Ground-state bootstrap of a Fermi–Pasta–Ulam–Tsingou chain with fixed ends

On the whole of ℝ³, with ħ = 1, H = ½(p_x² + p_y² + p_z²) + V and
  V = [x² + (y − x)² + (z − y)² + z²] + 0.25[x³ + (y − x)³ + (z − y)³ − z³] + 0.1[x⁴ + (y − x)⁴ + (z − y)⁴ + z⁴].
Bound the ground energy E₀ on both sides.

Bounds, including derived ones, are rounded outwards (lower ones down, upper ones up). Widths, growth factors and percentages come from the printed numbers, and keep two significant digits.

Expanded, V = 0.2x⁴ − 0.4x³y + 0.6x²y² − 0.4xy³ + 0.2y⁴ − 0.4y³z + 0.6y²z² − 0.4yz³ + 0.2z⁴ + 0.75x²y − 0.75xy² + 0.75y²z − 0.75yz² + 2x² − 2xy + 2y² − 2yz + 2z². The ground state is invariant under (x, y, z) → (−z, −y, −x). The partial derivatives of V are
  V_x = 0.8x³ − 1.2x²y + 1.2xy² − 0.4y³ + 1.5xy − 0.75y² + 4x − 2y
  V_y = −0.4x³ + 1.2x²y − 1.2xy² + 0.8y³ − 1.2y²z + 1.2yz² − 0.4z³ + 0.75x² − 1.5xy + 1.5yz − 0.75z² − 2x + 4y − 2z
  V_z = −0.4y³ + 1.2y²z − 1.2yz² + 0.8z³ + 0.75y² − 1.5yz − 2y + 4z
Stationarity, ⟨[H, O]⟩ = 0, gives
  O = xp_x: ⟨p_x²⟩ = 0.8⟨x⁴⟩ − 1.2⟨x³y⟩ + 1.2⟨x²y²⟩ − 0.4⟨xy³⟩ + 1.5⟨x²y⟩ − 0.75⟨xy²⟩ + 4⟨x²⟩ − 2⟨xy⟩
  O = yp_y: ⟨p_y²⟩ = −0.4⟨x³y⟩ + 1.2⟨x²y²⟩ − 1.2⟨xy³⟩ + 0.8⟨y⁴⟩ − 1.2⟨y³z⟩ + 1.2⟨y²z²⟩ − 0.4⟨yz³⟩ + 0.75⟨x²y⟩ − 1.5⟨xy²⟩ + 1.5⟨y²z⟩ − 0.75⟨yz²⟩ − 2⟨xy⟩ + 4⟨y²⟩ − 2⟨yz⟩
  O = p_x: 0.8⟨x³⟩ − 1.2⟨x²y⟩ + 1.2⟨xy²⟩ − 0.4⟨y³⟩ + 1.5⟨xy⟩ − 0.75⟨y²⟩ + 4⟨x⟩ − 2⟨y⟩ = 0
  O = xp_y − yp_x: −0.4⟨x⁴⟩ + 0.4⟨x³y⟩ − 0.4⟨xy³⟩ − 1.2⟨xy²z⟩ + 1.2⟨xyz²⟩ − 0.4⟨xz³⟩ + 0.4⟨y⁴⟩ + 0.75⟨x³⟩ − 1.5⟨x²y⟩ − 1.5⟨xy²⟩ + 1.5⟨xyz⟩ − 0.75⟨xz²⟩ + 0.75⟨y³⟩ − 2⟨x²⟩ − 2⟨xz⟩ + 2⟨y²⟩ = 0
  O = yp_z − zp_y: 0.4⟨x³z⟩ − 1.2⟨x²yz⟩ + 1.2⟨xy²z⟩ − 0.4⟨y⁴⟩ + 0.4⟨y³z⟩ − 0.4⟨yz³⟩ + 0.4⟨z⁴⟩ − 0.75⟨x²z⟩ + 1.5⟨xyz⟩ + 0.75⟨y³⟩ − 1.5⟨y²z⟩ − 1.5⟨yz²⟩ + 0.75⟨z³⟩ + 2⟨xz⟩ − 2⟨y²⟩ + 2⟨z²⟩ = 0
So E₀ = ⟨ε⟩, with ε = 0.6x⁴ − 1.2x³y + 1.8x²y² − 1.2xy³ + 0.6y⁴ − 1.2y³z + 1.8y²z² − 1.2yz³ + 0.6z⁴ + 1.875x²y − 1.875xy² + 1.875y²z − 1.875yz² + 4x² − 4xy + 4y² − 4yz + 4z².

Every state has ⟨O†O⟩ ≥ 0, and the ground state also has ⟨O†[H, O]⟩ ≥ 0, as O cannot lower its energy. For O = ∂_x + W, with a polynomial W, these are ⟨P⟩ ≥ 0 and ⟨N⟩ ≥ 0, where
  P = xV_x + W² − W_x, N = ½V_xx − 2WV_x + 0.5|∇W|², and likewise in the other variables.

From below:
  O = ∂_x − 0.04 + 2x − 0.56y − 0.08z + 0.06x² + 0.15xy + 0.03xz − 0.08y² − 0.02z²: P₁ = 0.8036x⁴ − 1.182x³y + 0.0036x³z + 1.2129x²y² + 0.009x²yz − 0.0015x²z² − 0.424xy³ − 0.0048xy²z − 0.006xyz² − 0.0012xz³ + 0.0064y⁴ + 0.0032y²z² + 0.0004z⁴ + 0.24x³ + 2.0328x²y + 0.1104x²z − 1.238xy² − 0.0576xyz − 0.0848xz² + 0.0896y³ + 0.0128y²z + 0.0224yz² + 0.0032z³ + 7.9952x² − 4.252xy − 0.3224xz + 0.32y² + 0.0896yz + 0.008z² − 0.28x − 0.1052y − 0.0236z − 1.9984
  O = ∂_y − 0.57x + 1.9y − 0.57z + 0.17x² − 0.25xy + 0.25yz − 0.17z²: P₂ = 0.0289x⁴ − 0.485x³y + 1.2625x²y² + 0.085x²yz − 0.0578x²z² − 1.2xy³ − 0.125xy²z + 0.085xyz² + 0.8y⁴ − 1.2y³z + 1.2625y²z² − 0.485yz³ + 0.0289z⁴ − 0.1938x³ + 1.681x²y − 0.1938x²z − 2.45xy² + 0.1938xz² + 2.45y²z − 1.681yz² + 0.1938z³ + 0.3249x² − 4.166xy + 0.6498xz + 7.61y² − 4.166yz + 0.3249z² + 0.25x − 0.25z − 1.9
  O = ∂_z + 0.04 − 0.08x − 0.56y + 2z + 0.02x² − 0.03xz + 0.08y² − 0.15yz − 0.06z²: P₃ = 0.0004x⁴ − 0.0012x³z + 0.0032x²y² − 0.006x²yz − 0.0015x²z² − 0.0048xy²z + 0.009xyz² + 0.0036xz³ + 0.0064y⁴ − 0.424y³z + 1.2129y²z² − 1.182yz³ + 0.8036z⁴ − 0.0032x³ − 0.0224x²y + 0.0848x²z − 0.0128xy² + 0.0576xyz − 0.1104xz² − 0.0896y³ + 1.238y²z − 2.0328yz² − 0.24z³ + 0.008x² + 0.0896xy − 0.3224xz + 0.32y² − 4.252yz + 7.9952z² + 0.0236x + 0.1052y + 0.28z − 1.9984
  ε − 0.5P₁ − 0.5P₂ − 0.5P₃ = 0.18355x⁴ − 0.3665x³y − 0.0012x³z + 0.5607x²y² − 0.044x²yz + 0.0304x²z² − 0.388xy³ + 0.0673xy²z − 0.044xyz² − 0.0012xz³ + 0.1936y⁴ − 0.388y³z + 0.5607y²z² − 0.3665yz³ + 0.18355z⁴ − 0.0215x³ + 0.0293x²y − 0.0007x²z − 0.0246xy² + 0.0007xz² + 0.0246y²z − 0.0293yz² + 0.0215z³ − 0.16405x² + 0.1642xy − 0.0025xz − 0.125y² + 0.1642yz − 0.16405z² + 0.0032x − 0.0032z + 2.9484
This is 2.872 plus a sum of squares, whose exact Gram matrix has size 9.
Hence E₀ ≥ 2.872.

From above:
  O = ∂_x + 2.3x: N₄ = −3.68x⁴ + 5.52x³y − 5.52x²y² + 1.84xy³ − 6.9x²y + 3.45xy² − 17.2x² + 8xy + 0.6y² + 0.75y + 4.645
  O = ∂_y + 2.3y: N₅ = 1.84x³y − 5.52x²y² + 5.52xy³ − 3.68y⁴ + 5.52y³z − 5.52y²z² + 1.84yz³ − 3.45x²y + 6.9xy² − 6.9y²z + 3.45yz² + 0.6x² + 8xy − 17.2y² + 8yz + 0.6z² − 0.75x + 0.75z + 4.645
  O = ∂_z + 2.3z: N₆ = 1.84y³z − 5.52y²z² + 5.52yz³ − 3.68z⁴ − 3.45y²z + 6.9yz² + 0.6y² + 8yz − 17.2z² − 0.75y + 4.645
  −ε − 0.23N₄ − 0.24N₅ − 0.23N₆ − 0.03V_x + 0.03V_z = 0.2464x⁴ − 0.5112x³y + 0.7944x²y² − 0.548xy³ + 0.2832y⁴ − 0.548y³z + 0.7944y²z² − 0.5112yz³ + 0.2464z⁴ − 0.024x³ + 0.576x²y − 0.6105xy² + 0.6105y²z − 0.576yz² + 0.024z³ − 0.188x² + 0.195xy − 0.103y² + 0.195yz − 0.188z² + 0.06x − 0.06z − 3.2515
This is −3.43 plus a sum of squares, whose exact Gram matrix has size 10.
Hence E₀ ≤ 3.43.

Give weight 1 to x, y and z and weight 2 to each momentum. Both conditions, for all O up to a total weight, and stationarity, for products of two such O, form a semidefinite program in the moments. Its least and greatest ⟨H⟩ bound E₀, and its duals are checked exactly. The width between the bounds is relative to the zero-point energy, E₀ − min V ≈ 2.98.

constraints | free moments | lower | upper | width | seconds
⟨V⟩ with position moments only | 18 | −0.0001 | none | — | 0.02
weight 2, without ⟨O†[H, O]⟩ ≥ 0 | 16 | 2.897 | none | — | 0.03
weight 2 (13 operators) | 24 | 2.897 | 3.11 | 0.071 | 0.05
weight 3 (32 operators) | 68 | 2.98137 | 2.9835 | 7.1×10⁻⁴ | 0.3
weight 4 (71 operators) | 135 | 2.98167640 | 2.9816792 | 9.4×10⁻⁷ | 5
weight 5 (140 operators) | 274 | 2.98167675 | 2.98167676 | 3.4×10⁻⁹ | 65

Trial states give E₀ ≤ 3.162 (Hartree product) and E₀ ≤ 2.98167676 (24 oscillator states a variable). The bootstrap's upper bound passes the first at weight 2.

With constraints left out at weight 3, each bound's distance from the opposite end of the best interval, [2.98167675, 2.98167676], grows by the factor in brackets:

restriction | lower | upper
momenta appear in no product | 2.9791 (×8.4) | 3.09 (×59)
⟨O†O⟩ only without momenta | 1.90 (×3500) | 3.045 (×35)
⟨O†[H, O]⟩ ≥ 0 only to weight 2, stationarity kept | 2.897 (×280) | 3.11 (×70)
no O of weight 3 acts on x or z | 2.918 (×210) | 3.09 (×59)
no O of weight 3 acts on y | 2.948 (×110) | 3.042 (×33)

The same constraints bound other means. The further columns are uncertified.

mean of | certified at weight 3 | a loose optimum at weight 2, without ⟨O†[H, O]⟩ ≥ 0 | Hartree product state
x | [0.01809, 0.01841] | 0.020 | 0.035
x² | [0.26717, 0.26765] | 0.28 | 0.23
y² | [0.30086, 0.30167] | 0.32 | 0.22
xy | [0.08976, 0.09014] | 0.093 | 0 within 10⁻⁴
xz | [0.03605, 0.03644] | 0.037 | −0.0012
x⁴ | [0.2108, 0.2147] | 0.081 | 0.15
p_x² | [1.0462, 1.0474] | 0.99 | 1.10

The covariance of x and y is in [0.08976, 0.09014], so they are correlated. A Gaussian with variances 0.23, 0.22 and 0.23, centred at (0.03, 0, −0.03), gives E₀ ≤ 3.163, above the best upper bound by 6.1% of the zero-point energy. The harmonic approximation min V + ½Σω, with min V ≈ 0 and ω ≈ 1.08, 2, 2.61, gives 2.845, which is provably too low.